Testing a local energy checked on a grid for a Hulthén potential with exponential terms

(a) A particle in three dimensions has H = −∇² + V with V = −4/(e^r − 1) − e^(−r) (ħ²/2m = 1). E₀ is its lowest energy. The ground state has no node, so work among s states. On u = rψ, with u(0) = 0, H acts as −u″ + Vu. Put z = 1 − e^(−r) ∈ (0, 1), so that z′ = 1 − z and V = −4/z + 3 + z. Let C be the least value of Hξ/ξ at z = 1/4, 1/2 and 3/4, where ξ > 0 stands for u and has −ξ′/ξ = 3 − 4/(3z). Prove or refute the claim E₀ ≥ C.
(b) As in (a), with V = −4/(e^r − 1) − 6e^(−r) (which becomes −4/z − 2 + 6z) and −ξ′/ξ = 7/2 − 3/(2z).
(c) As in (a), with V = −4/(e^r − 1) − 16e^(−r) (which becomes −4/z − 12 + 16z) and −ξ′/ξ = 5 − 2/z.

Bounds are rounded outwards (lower ones down, upper ones up), and in the proof C is rounded towards E₀. Gaps and percentages come from the rounded numbers as printed.

(a) The local energy is −4/z + 3 + z + (4/(3z²) − 4/(3z)) − (16/(9z²) − 8/z + 9) = −4/(9z²) + 8/(3z) − 6 + z, with the values
  z = 1/4: −64/9 + 32/3 − 6 + 1/4 = −79/36
  z = 1/2: −16/9 + 16/3 − 6 + 1/2 = −35/18
  z = 3/4: −64/81 + 32/9 − 6 + 3/4 = −805/324
so C = −805/324 > −2.485. But at z = 1/6 it is −16 + 16 − 6 + 1/6 = −35/6, which is lower, so Barta's inequality with ξ does not give C.

The state u = z e^(−ar) has ⟨zⁿ⁺¹⟩/⟨zⁿ⟩ = (n + 3)/(2a + n + 3), and kinetic energy a(a + 1). So ⟨H⟩ = a(a + 1) − 4(a + 1) + 3 + 3/(2a + 3), which has a minimum near a = 1.58, and a = 3/2 gives E₀ ≤ 15/4 − 10 + 3 + 1/2 = −11/4 = −2.75. That is less than C, so the claim is false.

A valid lower bound. For real W(r), integrating ‖u′ + Wu‖² by parts gives H = A†A + U, with A = d/dr + W and U = V + W′ − W² (it is enough to treat u that vanish near r = 0). As A†A ≥ 0, E₀ ≥ inf U, and a number lies under U if the difference can be written with no negative term. With W = a/z + b, U = −(a² + a)/z² + (−2ab + a − 4)/z + 3 − b² + z, and inf U is largest near a = −1.00 and b = 2.58. For W = 13/5 − 1/z,
  W′ = 1/z² − 1/z and W² = 1/z² − 26/(5z) + 169/25
  U = 1/(5z) − 94/25 + z
  z(U + 43/15) = 1/5 − 67z/75 + z² = (z − 67/150)² + 11/22500 ≥ 0
so E₀ ≥ −43/15 > −2.867.

So −2.867 ≤ E₀ ≤ −2.750, a gap of 4.2% of the binding energy. Numerically (uncertified) E₀ ≈ −2.7575. On the same scale the lower bound misses it by 4.0%, and the upper by 0.27%. C ≈ −2.4846 lies above the numerical E₀ by 9.9% of that scale.

(b) The local energy is −4/z − 2 + 6z + (3/(2z²) − 3/(2z)) − (9/(4z²) − 21/(2z) + 49/4) = −3/(4z²) + 5/z − 57/4 + 6z, with the values
  z = 1/4: −12 + 20 − 57/4 + 3/2 = −19/4
  z = 1/2: −3 + 10 − 57/4 + 3 = −17/4
  z = 3/4: −4/3 + 20/3 − 57/4 + 9/2 = −53/12
so C = −19/4 = −4.75. But at z = 1/6 it is −27 + 30 − 57/4 + 1 = −41/4, which is lower, so Barta's inequality with ξ does not give C.

The state u = z e^(−ar) has ⟨zⁿ⁺¹⟩/⟨zⁿ⟩ = (n + 3)/(2a + n + 3), and kinetic energy a(a + 1). So ⟨H⟩ = a(a + 1) − 4(a + 1) − 2 + 18/(2a + 3), which has a minimum near a = 1.89, and a = 2 gives E₀ ≤ 6 − 12 − 2 + 18/7 = −38/7 < −5.428. That is less than C, so the claim is false.

A valid lower bound. With W = a/z + b, U = −(a² + a)/z² + (−2ab + a − 4)/z − b² − 2 + 6z, and inf U is largest near a = −1.00 and b = 2.87. For W = 3 − 1/z,
  W′ = 1/z² − 1/z and W² = 1/z² − 6/z + 9
  U = 1/z − 11 + 6z
  z(U + 49/8) = 1 − 39z/8 + 6z² = 6(z − 13/32)² + 5/512 ≥ 0
so E₀ ≥ −49/8 = −6.125.

So −6.125 ≤ E₀ ≤ −5.428, a gap of 13% of the binding energy. Numerically (uncertified) E₀ ≈ −5.4656. On the same scale the lower bound misses it by 12%, and the upper by 0.69%. C = −4.75 lies above the numerical E₀ by 13% of that scale.

(c) The local energy is −4/z − 12 + 16z + (2/z² − 2/z) − (4/z² − 20/z + 25) = −2/z² + 14/z − 37 + 16z, with the values
  z = 1/4: −32 + 56 − 37 + 4 = −9
  z = 1/2: −8 + 28 − 37 + 8 = −9
  z = 3/4: −32/9 + 56/3 − 37 + 12 = −89/9
so C = −89/9 > −9.89. But at z = 1/6 it is −72 + 84 − 37 + 8/3 = −67/3, which is lower, so Barta's inequality with ξ does not give C.

The state u = z e^(−ar) has ⟨zⁿ⁺¹⟩/⟨zⁿ⟩ = (n + 3)/(2a + n + 3), and kinetic energy a(a + 1). So ⟨H⟩ = a(a + 1) − 4(a + 1) − 12 + 48/(2a + 3), which has a minimum near a = 2.32, and a = 5/2 gives E₀ ≤ 35/4 − 14 − 12 + 6 = −45/4 = −11.25. That is less than C, so the claim is false.

A valid lower bound. With W = a/z + b + kz, U = −(a² + a)/z² + (−2ab + a − 4)/z − 2ak − b² + k − 12 + (−2bk − k + 16)z − k²z², and inf U is largest near a = −1.00, b = 2.62 and k = 1.78. For W = −1/z + 13/5 + 9z/5,
  W′ = 1/z² − 1/z + 9/5 − 9z/5 and W² = 1/z² − 26/(5z) + 79/25 + 234z/25 + 81z²/25
  U = 1/(5z) − 334/25 + 121z/25 − 81z²/25
  z(U + 289/25) = 1/5 − 9z/5 + 121z²/25 − 81z³/25 = (1 − z)[(16/5)(z − 1/4)² + z²/25] ≥ 0
so E₀ ≥ −289/25 = −11.56.

So −11.56 ≤ E₀ ≤ −11.25, a gap of 2.7% of the binding energy. Numerically (uncertified) E₀ ≈ −11.396. On the same scale the lower bound misses it by 1.4%, and the upper by 1.3%. C ≈ −9.889 lies above the numerical E₀ by 13% of that scale.